Closing an energy window from both sides: one N=N bond and two lone pairs of the molecule CN=NN with its N2–N3 bond stretched to 1.40 Å

The molecule CH₅N₃ (SMILES CN=NN, with its heavy atoms numbered from the left), with its N2–N3 bond stretched from 1.22 to 1.40 Å. We keep 8 electrons in 6 delocalized RHF/cc-pVDZ orbitals, named by their main parts, and freeze the other 24. Filled in the mean field: 1 = σ(N2–N3) + sp(N2), 2 = p(N4) + π(N2–N3), 3 = σ(N2–N3) − sp(N2), 4 = p(N4) − π(N2–N3). Empty: 5 = π*(N2–N3), 6 = σ*(N2–N3).

H = Σ h_pq E_pq + ½ Σ (pq|rs)(E_pq E_rs − δ_qr E_ps), where E_pq = a_p†a_q + b_p†b_q, and a and b annihilate up and down electrons. Our bounds are for this finite model, defined by these rounded integrals, with h_pq = h_qp, (pq|rs) = (qp|rs) = (rs|pq) and all others zero. Repulsion integrals under 15 were replaced by their mean field. All energies are in millihartree.
h11 = −4400, h22 = −3046, h33 = −3612, h44 = −3109, h55 = −3163, h66 = −3382, h13 = −84, h16 = −219, h24 = 420, h25 = 115, h36 = 90, h45 = 302
(11|11) = 759, (11|22) = 397, (11|33) = 545, (11|44) = 454, (11|55) = 529, (11|66) = 708, (22|22) = 468, (22|33) = 298, (22|44) = 387, (22|55) = 427, (22|66) = 400, (33|33) = 685, (33|44) = 422, (33|55) = 442, (33|66) = 556, (44|44) = 423, (44|55) = 422, (44|66) = 454, (55|55) = 529, (55|66) = 547, (66|66) = 724
(12|12) = 25, (13|13) = 84, (14|14) = 45, (15|15) = 28, (16|16) = 162, (24|24) = 123, (25|25) = 97, (34|34) = 29, (35|35) = 33, (36|36) = 70, (45|45) = 125, (46|46) = 19, (56|56) = 34
(11|13) = 50, (11|16) = 33, (11|24) = −126, (11|25) = −54, (11|36) = −57, (11|45) = −59, (22|13) = 48, (22|16) = −46, (22|24) = 55, (22|25) = −22, (22|36) = −45, (22|45) = 76, (33|13) = −77, (33|16) = 83, (33|24) = −118, (33|25) = 21, (33|36) = 53, (33|45) = −139, (44|16) = 41, (44|24) = −18, (44|25) = 27, (44|45) = −37, (55|13) = 31, (55|16) = −25, (55|24) = −66, (55|25) = −68, (55|36) = −38, (66|13) = 46, (66|16) = 30, (66|24) = −120, (66|25) = −54, (66|36) = −31, (66|45) = −63
(12|14) = −31, (12|35) = −19, (12|56) = 26, (13|16) = −62, (13|25) = −40, (13|36) = −30, (13|45) = 52, (14|34) = −15, (14|35) = 27, (14|56) = −31, (15|26) = 16, (15|34) = 18, (15|46) = −19, (16|24) = −26, (16|25) = 71, (16|36) = 55, (16|45) = −93, (24|25) = 44, (24|45) = 81, (25|36) = 42, (25|45) = −43, (34|35) = −24, (35|56) = −16, (36|45) = −48

We want a narrow window on the energy E of the lowest singlet. Is the lower bound or the trial state more at fault? The variational 2-RDM (two-electron reduced density matrix) lower bound, or bootstrap, is a semidefinite program. Its unknowns are the one- and two-body moments (expectation values), and it minimizes ⟨H⟩ under conditions that the true state meets. The moments that it finds, the minimizer, need not be those of any state. They can be taken real, and averaged over spin rotations and the changes of orbitals' signs that leave H unchanged. We start with the sum rules ⟨N⟩ = 8, ⟨E_pq N⟩ = 8⟨E_pq⟩ and ⟨S²⟩ = 0, and with ⟨O†O⟩ ≥ 0 for every O that removes two electrons (the P condition), adds two (Q) or moves one (G). At each step we try further conditions, going on to larger ones, up to a limit, if none gains much. We shortlist them by their results, and from that list keep the cheapest that gains at least three quarters as much as the best. We then try some larger trial states, and take the smallest that would gain more than that condition did. As if full CI were out of reach, we allow at most 89 coefficients.

For orbital 1, say, α1 = a1†a1, β1 = b1†b1, α1′ = 1 − α1, n1 = E11, m1 = 2 − n1, S1 is its spin, and z1, s1 and d1 project on zero, single and double occupation. A configuration lists the number of electrons in each orbital. The upper bound comes from a cheap configuration-interaction (CI) trial state, here CI in the configurations 222200, 222020, 122111, 022202, 112211 and 202220, at −16658.227. Its main configurations, with their weights rounded down, are 222200 95.6%, 222020 2.3%, 122111 0.70%, 202220 0.44%, 022202 0.40%, 112211 0.39%. We start from the minimizer's likeliest configuration, and add others, now and later, in order of their gains in perturbation theory. Numbers are computed in floating point unless they are called proved. Proved bounds are rounded outwards. Unproved energies and gains can be off by 1 in their last digit, as we round them so that they add up. Working uses the printed numbers, an expectation value given without working uses the unrounded moments, and a 0 may be a small number rounded.

Step 1. P, Q and G give −16687.320, which leaves a gap of 29.093. We show a few of the moments, rounded, in units of 10⁻⁴. We mostly pick ones that differ a lot from the trial state's, or that a test below depends on.
moment | meaning | trial state | minimizer
m4 | holes in orbital 4 | 545 | 869
n5 | electrons in π*(N2–N3) | 673 | 1195
z1 | orbital 1 empty | 40 | 59
z3 | orbital 3 empty | 0 | 45
S1·S5 | spin correlation of orbital 1 and π*(N2–N3) | 26 | 32
E52E54 | electrons from orbital 2 to π*(N2–N3) and from orbital 4 to π*(N2–N3) | 0 | 1326
E61E36 | electrons from orbital 1 to σ*(N2–N3) and from σ*(N2–N3) to orbital 3 | 0 | 207
Against the trial state, the minimizer changes the terms of H that move no electrons by +34.21. Among the others, it saves most on moving two electrons from orbitals 2 and 4 to π*(N2–N3) (−11.41), then two electrons from orbitals 3 and 4 to π*(N2–N3) and σ*(N2–N3) (−11.09), then two electrons from orbitals 2 and 3 to π*(N2–N3) and σ*(N2–N3) (−8.03).
With K = n5 + n6 electrons excited, ⟨K(K − 1)⟩/⟨K⟩ would be 1 for double excitations alone. It is 1.00 in the trial state and 1.16 in the minimizer, whose excitations come in larger bunches.

Erdahl's T1 condition is ⟨O†O + OO†⟩ ≥ 0 for any sum O of products of three annihilators. The three-body terms cancel. T2 is like T1, but for products of a creator followed by two annihilators. The negative eigenvalues of the whole T1 matrix, over spin orbitals, add up to −304 in those units, with most weight on products of the orbitals 156 (9%), 456 (9%), 166 (8%) and 155 (7%). Those of T2 add up to −2971, led by 5†45 (3%), 5†46 (3%), 5†56 (3%) and 5†16 (3%).

To find the numbered tests, we scan thousands of simple inequalities at the minimizer, and pick a few that it breaks, favouring short ones with a large estimated gain.

(1) This tests the amplitude for moving an electron from orbital 1 to orbital 3 with the T2 operators u = b3†a3a6, v = b3†a1a6 and w = b1†a3a6, writing (u,v) for ⟨u†v + vu†⟩.
(u,u) = ⟨α3β3′α6 + α3′β3α6′⟩ = ⟨½ m3 − z3 + ⅔ S3·S6⟩ = ½(154) − 45 + ⅔(−38) ≈ 6.7
(v,v) = ⟨α1β3′α6 + α1′β3α6′⟩ = ⟨½ m1 − ¼ m1m3 − ¼ m1n6 + ¼ m3n6 + ⅓ S1·S3 + ⅓ S1·S6 + ⅓ S3·S6⟩ = ½(230) − ¼(45) − ¼(374) + ¼(214) + ⅓(−7) + ⅓(−63) + ⅓(−38) = 27.75
(w,w) = ⟨β1′α3α6 + β1α3′α6′⟩ = ⟨½ m3 − ¼ m1m3 + ¼ m1n6 − ¼ m3n6 + ⅓ S1·S3 + ⅓ S1·S6 + ⅓ S3·S6⟩ = ½(154) − ¼(45) + ¼(374) − ¼(214) + ⅓(−7) + ⅓(−63) + ⅓(−38) ≈ 70
(u,v) = ⟨−a3†a1 + a3†a1β3′ + a3†a1α6⟩ = ⟨−½ E31 + ½ m3E31 + ⅙ E31n6 − ⅙ E61E36⟩ = −½(−134) + ½(−34) + ⅙(−202) − ⅙(207) ≈ −18.2
(u,w) = ⟨b3†b1α3′ − b3†b1α6⟩ = ⟨½ m3E31 − ⅓ E31n6 − ⅙ E61E36⟩ = ½(−34) − ⅓(−202) − ⅙(207) ≈ 15.8
(v,w) = ⟨−a3†b3†b1a1⟩ = ⟨−½ E31²⟩ = −½(82) = −41
For O = 5u + 4v + w, (O,O) = 25(6.7) + 16(27.75) + 70 + 40(−18.2) + 10(15.8) + 8(−41) = −216.5, which is impossible. The trial state gives 134. Mixing in 216.5/350.5 ≈ 62% of the trial state would repair it, so alone it can close at most that much of the gap.

(2) The spin of π*(N2–N3) can couple to orbital 1 only while that holds one electron, and S1·S5 is −¾ in a singlet and ¼ in a triplet. So S1·S5 ≤ ¼ s1.
⟨¼ s1 − S1·S5⟩ = ¼(112) − 32 = −4, which is impossible. The trial state gives 1.8. So alone it can close at most 4/5.8 ≈ 69% of the gap.

Braces limit O to some orbitals. Three sets in braces give the orbitals for each of O's three factors. Doublet or quartet limits O to that spin. We can ask that a few orbitals have a positive reduced density matrix, with only the electron numbers and spins that the other orbitals can complete. Its higher moments are new unknowns, shared with any other condition on those orbitals.
A condition's cost is its number of Lagrange multipliers: one for an equation or inequality, and r(r + 1)/2 for each spin block with r rows, which makes 2034 for P, Q and G. Its least eigenvalue is that of its matrix at the current minimizer, in the moments' units, with a row for each distinct product of operators. Its gain is the rise in the bound when we add it and solve again. A density matrix has a row for each allowed state. Higher moments are chosen to make the least eigenvalue as large as possible, even where kept conditions share them.
To search for good orbitals for a type of condition, we estimate the gains of many choices, solve with up to three of the most promising, and list the best. Other candidates may just take the orbitals of a numbered test. In all we solve with 17 conditions, and list 9.
condition | cost | least eigenvalue | gain
(1) alone | 1 | – | 0.054
(2) alone | 1 | – | 0.012
density matrix of {1,5} | 15 | −2.1 | 0.012
T1 on {1,3,6} | 37 | −6.9 | 0.199
quartet T2 on {1,2,3,4,5}†{1,6}{3,6} | 120 | −6.0 | 0.151
T1 on {1,3,4,6} | 220 | −7.8 | 0.240
T1 on {1,3,5,6} | 220 | −8.7 | 0.275
quartet T2 on {1,3,4,5}†{1,5,6}{3,5,6} | 300 | −18 | 0.621
T2 on {2,4,5}†{1,6}{1,3,6} | 345 | −17 | 0.393
We keep quartet T2 on {1,3,4,5}†{1,5,6}{3,5,6}, and the gap falls to 28.472.

We can also lower the upper bound. The trial state has 8 coefficients, one for each spin-adapted configuration, and we try some with more.
trial state | coefficients | fall in energy
CI with a fixed number of electrons in each group of orbitals (2 in {1,6}, 2 in {2}, 2 in {3}, 2 in {4,5}) | 10 | −10.456
the same CI with 212120, 221111, 211211 and 220202 added | 14 | 15.987
CI with no singly occupied orbital (DOCI) | 15 | −14.261
the same CI with 212120, 221111, 211211, 220202, 121202, 212210, 122021 and 220220 added | 18 | 19.934
We move to the same CI with 212120, 221111, 211211 and 220202 added, at −16674.214, and the gap falls to 12.485.

Step 2. The unit is now 10⁻⁵.
moment | meaning | trial state | minimizer
m4 | holes in orbital 4 | 6228 | 8678
n5 | electrons in π*(N2–N3) | 8590 | 11845
z4 | orbital 4 empty | 2335 | 3248
m4n5 | holes in orbital 4 times electrons in π*(N2–N3) | 11520 | 16153
E54² | a pair from orbital 4 to π*(N2–N3) | −29704 | −34314

The negative eigenvalues of T1 add up to −2337, led by 456 (16%), 156 (9%), 256 (7%) and 155 (6%). Those of T2 add up to −20693, led by 4†45 (4%), 6†56 (4%), 5†46 (4%) and 5†45 (3%).

(3) An odd number of electrons in orbitals 1, 2, 4 and 5 leaves a net spin. With Y = m1 − m2 − m4 + n5 − 1 and T = S1 + S2 + S4 + S5, Y + 2Tz is odd, so its square is at least 1, and averaging over rotations gives 3Y² + 4T² ≥ 3.
⟨Y²⟩ = ⟨1 − m1 + 3 m2 + 3 m4 − n5 + 2 z1 + 2 z2 + 2 z4 + 2 d5 − 2 m1m2 − 2 m1m4 + 2 m1n5 + 2 m2m4 − 2 m2n5 − 2 m4n5⟩ = 98502
⟨T²⟩ = ⟨¾ s1 + ¾ s2 + ¾ s4 + ¾ s5 + 2 S1·S2 + 2 S1·S4 + 2 S1·S5 + 2 S2·S4 + 2 S2·S5 + 2 S4·S5⟩ = 819
⟨3Y² + 4T² − 3⟩ = 3(98502) + 4(819) − 300000 = −1218, which is impossible. The trial state gives 11.9.

(4) This tests the spins and occupations of orbitals 2, 4 and 5 with the T2 operators u = b2†a2a5, v = b4†a4a5 and w = b1†a1a5.
(u,u) = ⟨α2β2′α5 + α2′β2α5′⟩ = ⟨½ m2 − z2 + ⅔ S2·S5⟩ = ½(2898) − 688 + ⅔(−356) ≈ 524
(v,v) = ⟨α4β4′α5 + α4′β4α5′⟩ = ⟨½ m4 − z4 + ⅔ S4·S5⟩ = ½(8678) − 3248 + ⅔(−844) ≈ 528
(w,w) = ⟨α1β1′α5 + α1′β1α5′⟩ = ⟨½ m1 − z1 + ⅔ S1·S5⟩ = ½(2277) − 550 + ⅔(258) = 760.5
(u,v) = ⟨−a2†b4†b2a4⟩ = ⟨⅔ S2·S4⟩ = ⅔(−732) = −488
(u,w) = ⟨−a1†b2†b1a2⟩ = ⟨⅔ S1·S2⟩ = ⅔(−147) = −98
(v,w) = ⟨−a1†b4†b1a4⟩ = ⟨⅔ S1·S4⟩ = ⅔(−285) = −190
For O = 5u + 5v + 2w, (O,O) = 25(524) + 25(528) + 4(760.5) + 50(−488) + 20(−98) + 20(−190) = −818, which is impossible. The trial state gives 74.

T2′ extends T2 by letting each of its two squares add its own single annihilators, on any of the same orbitals, to O.
We solve with 10 conditions, and list 7.
condition | cost | least eigenvalue | gain
(3) alone | 1 | – | 0.042
(4) with any coefficients | 6 | −16 | 0.039
density matrices of {1,3,6} and {2,4,5} | 182 | −7.7 | 0.303
T2 on {1,2,4}†{5}{1,2,4} | 216 | −49 | 0.067
T2 on {2,4,5}†{1,6}{1,3,6} | 345 | −179 | 0.383
T2′ on {2,4,5}†{1,3}{3,6} | 606 | −158 | 0.337
T1 on {4,5,6}{4,5,6}{1,2,3,5,6} | 685 | −233 | 0.435
We keep T2 on {2,4,5}†{1,6}{1,3,6}, and the gap falls to 12.102.

trial state | coefficients | fall in energy
the same CI with 121202, 222110, 122021 and 022022 added | 18 | 4.995
multireference CISD (up to two electrons moved from 222200 or 222020) | 66 | 7.699
CI with at most two singly occupied orbitals | 75 | −14.214
CISDT (up to three electrons moved from 222200) | 85 | 6.717
We move to the same CI with 121202, 222110, 122021 and 022022 added, at −16679.209, and the gap falls to 7.107.

Step 3. The unit is now 10⁻⁴.
moment | meaning | trial state | minimizer
m3 | holes in orbital 3 | 84 | 152
n5 | electrons in π*(N2–N3) | 1012 | 1170
z4 | orbital 4 empty | 279 | 313
E42 | an electron from orbital 2 to orbital 4 | 377 | 439
E61E54 | electrons from orbital 1 to σ*(N2–N3) and from orbital 4 to π*(N2–N3) | 1393 | 1554
Against the trial state, the minimizer changes the terms of H that move no electrons by +13.10. Among the others, it saves most on moving two electrons from orbitals 1 and 4 to π*(N2–N3) and σ*(N2–N3) (−2.74), then a pair from orbital 3 to π*(N2–N3) (−2.37), then a pair from orbital 1 to σ*(N2–N3) (−2.19).

The negative eigenvalues of T1 add up to −204, led by 456 (10%), 166 (8%), 155 (7%) and 156 (6%). Those of T2 add up to −1845, led by 5†46 (4%), 4†45 (3%), 4†15 (3%) and 5†45 (3%).

(5) This tests the amplitude for moving an electron from orbital 2 to orbital 4 with the T2 operators u = b2†a2a4, v = b4†a2a4 and w = b4†a2a5.
(u,u) = ⟨α2β2′α4 + α2′β2α4′⟩ = ⟨½ m2 − z2 + ⅔ S2·S4⟩ = 28
(v,v) = ⟨α2α4β4′ + α2′α4′β4⟩ = ⟨½ m4 − z4 + ⅔ S2·S4⟩ = 66
(w,w) = ⟨α2β4′α5 + α2′β4α5′⟩ = ⟨½ m2 − ¼ m2m4 − ¼ m2n5 + ¼ m4n5 + ⅓ S2·S4 + ⅓ S2·S5 + ⅓ S4·S5⟩ = 316
(u,v) = ⟨−b4†b2 + b4†b2α2′ + b4†b2α4′⟩ = ⟨−½ E42 + ½ m4E42 + ½ E42m2⟩ = −43
(u,w) = ⟨−a5†b2†b4a4⟩ = ⟨−½ E24E54⟩ = 46
(v,w) = ⟨−a5†a4α2′ + a5†a4β4′⟩ = ⟨½ E54m4 − ⅙ E54m2 − ⅙ E52E24⟩ = −99
For O = 10u + 8v + w, (O,O) = 100(28) + 64(66) + 316 + 160(−43) + 20(46) + 16(−99) = −204, which is impossible. The trial state gives 334. So alone it can close at most 204/538 ≈ 38% of the gap.

We solve with 8 conditions, and list 6.
condition | cost | least eigenvalue | gain
(5) alone | 1 | – | 0.009
(5) with any coefficients | 6 | −1.1 | 0.010
density matrices of {1,2,4}, {1,3,6}, {2,4,5} and {2,4,6} | 364 | −0.68 | 0.203
density matrix of {1,4,5,6} | 507 | −1.1 | 0.814
T1 on {4,5,6}{4,5,6}{1,2,3,5,6} | 685 | −20 | 0.364
quartet T2 on {1,3,4,5}†{1,4,5,6}{3,4,5,6} | 820 | −16 | 0.458
We keep the density matrix of {1,4,5,6}, and the gap falls to 6.293.

trial state | coefficients | fall in energy
the same CI with 220220, 012122, 121022 and 122201 added | 22 | 1.836
CISD (up to two electrons moved from 222200) | 45 | 0.612
multireference CISD (up to two electrons moved from 222200 or 222020) | 66 | 2.704
CISDT (up to three electrons moved from 222200) | 85 | 1.722
We move to the same CI with 220220, 012122, 121022 and 122201 added, at −16681.045, and the gap falls to 4.457.

Step 4.
moment | meaning | trial state | minimizer
m3 | holes in orbital 3 | 104 | 138
n5 | electrons in π*(N2–N3) | 1062 | 1153
n6 | electrons in σ*(N2–N3) | 292 | 342
E54² | a pair from orbital 4 to π*(N2–N3) | −3235 | −3358
E61E54 | electrons from orbital 1 to σ*(N2–N3) and from orbital 4 to π*(N2–N3) | 1427 | 1544

The negative eigenvalues of T1 add up to −100, led by 256 (12%), 456 (11%), 166 (8%) and 255 (8%). Those of T2 add up to −1079, led by 5†45 (3%), 5†46 (3%), 4†45 (3%) and 2†36 (3%).

We solve with 12 conditions, and list 8.
condition | cost | least eigenvalue | gain
quartet T2 on {2,4,5,6}†{1,5,6}{3,5,6} | 300 | −4.6 | 0.089
density matrices of {1,2,3}, {1,3,6}, {2,4,5} and {2,4,6} | 364 | −0.42 | 0.156
density matrix of {1,3,5,6} | 507 | −0.48 | 0.595
quartet T2 on {1,3,4,5}†{1,4,5,6}{3,4,5,6} | 820 | −5.6 | 0.141
density matrices of {1,3,4,6} and {1,3,5,6} | 1014 | −0.49 | 0.729
T1 on {1,5}{1,3,4,6}{2,3,4,5,6} | 1264 | −12 | 0.177
T2 on {1,2,3,4}†{2,5}{3,4,5,6} | 2236 | −6.4 | 0.108
all of T1 | 2695 | −19 | 0.553
We keep the density matrix of {1,3,5,6}, and the gap falls to 3.862.

trial state | coefficients | fall in energy
the same CI with 212210, 220022, 002222 and 111122 added | 27 | 0.954
the same CI with 212210, 220022, 002222, 111122, 221021, 022220, 222002 and 112121 added | 32 | 1.502
multireference CISD (up to two electrons moved from 222200 or 222020) | 66 | 0.868
multireference CISD (up to two electrons moved from 222200, 222020 or 212120) | 83 | 1.533
We move to the same CI with 212210, 220022, 002222 and 111122 added, at −16681.999, and the gap falls to 2.908.

Step 5.
moment | meaning | trial state | minimizer
m3 | holes in orbital 3 | 109 | 134
n5 | electrons in π*(N2–N3) | 1098 | 1141
n6 | electrons in σ*(N2–N3) | 302 | 340
E52E63 | electrons from orbital 2 to π*(N2–N3) and from orbital 3 to σ*(N2–N3) | −865 | −982
E61E54 | electrons from orbital 1 to σ*(N2–N3) and from orbital 4 to π*(N2–N3) | 1435 | 1528
Against the trial state, the minimizer changes the terms of H that move no electrons by +5.32. Among the others, it saves most on moving two electrons from orbitals 1 and 4 to π*(N2–N3) and σ*(N2–N3) (−1.51), then two electrons from orbitals 2 and 3 to π*(N2–N3) and σ*(N2–N3) (−0.98), then two electrons from orbitals 3 and 4 to π*(N2–N3) and σ*(N2–N3) (−0.90).

The negative eigenvalues of T1 add up to −73, led by 256 (19%), 156 (9%), 166 (8%) and 456 (7%). Those of T2 add up to −685, led by 5†45 (3%), 5†46 (3%), 1†25 (3%) and 4†45 (3%).

We solve with 6 conditions, and list 4.
condition | cost | least eigenvalue | gain
density matrix of {2,4,5,6} | 507 | −0.19 | 0.298
density matrices of {1,3,4,6} and {1,3,5,6} | 1014 | −0.09 | 0.134
all of T1 | 2695 | −15 | 0.372
T2′ on {1,2,3,4,5,6}†{2,5}{2,3,5,6} | 4035 | −15 | 0.476
We keep all of T1, and the gap falls to 2.536.

trial state | coefficients | fall in energy
the same CI with 222002 and 022220 added | 29 | 0.315
the same CI with 222002, 022220, 221021 and 120221 added | 31 | 0.561
the same CI with 222002, 022220, 221021, 120221, 210122, 112121, 101222 and 121220 added | 36 | 0.900
multireference CISD (up to two electrons moved from 222200, 222020 or 212120) | 83 | 0.579
We move to the same CI with 222002, 022220, 221021 and 120221 added, at −16682.560, and the gap falls to 1.975.

We stop here, at our limit of five steps.

These five additions cost 4354. Leaving out each addition in turn would lose 0.000, 0.000, 0.161, 0.414 and 0.372. So T2 on {2,4,5}†{1,6}{1,3,6}, for one, could now be dropped. For comparison, with the last trial state, P, Q and G would leave 2.861 with all of T1 at a cost of 2695, or 0.781 with all of T2′ at a cost of 30201.

For the conditions that we kept, the Lagrange multipliers write H as a constant plus terms with nonnegative expectation values (a sum-of-squares certificate, too long to print). Rounding them and the trial state, checking in exact arithmetic and rounding the result outwards proves −16684.536 ≤ E ≤ −16682.560.
Evaluating the certificate in the trial state shows where the remaining gap is, rounded so as to add up: 0.364 in Q, 1.101 in G, 0.122 in the density matrix of {1,4,5,6}, 0.137 in the density matrix of {1,3,5,6} and 0.251 in all of T1. The other conditions have under 0.001 each. Full CI, which is affordable here, gives −16683.172, so 0.612 of the gap is the trial state's own error.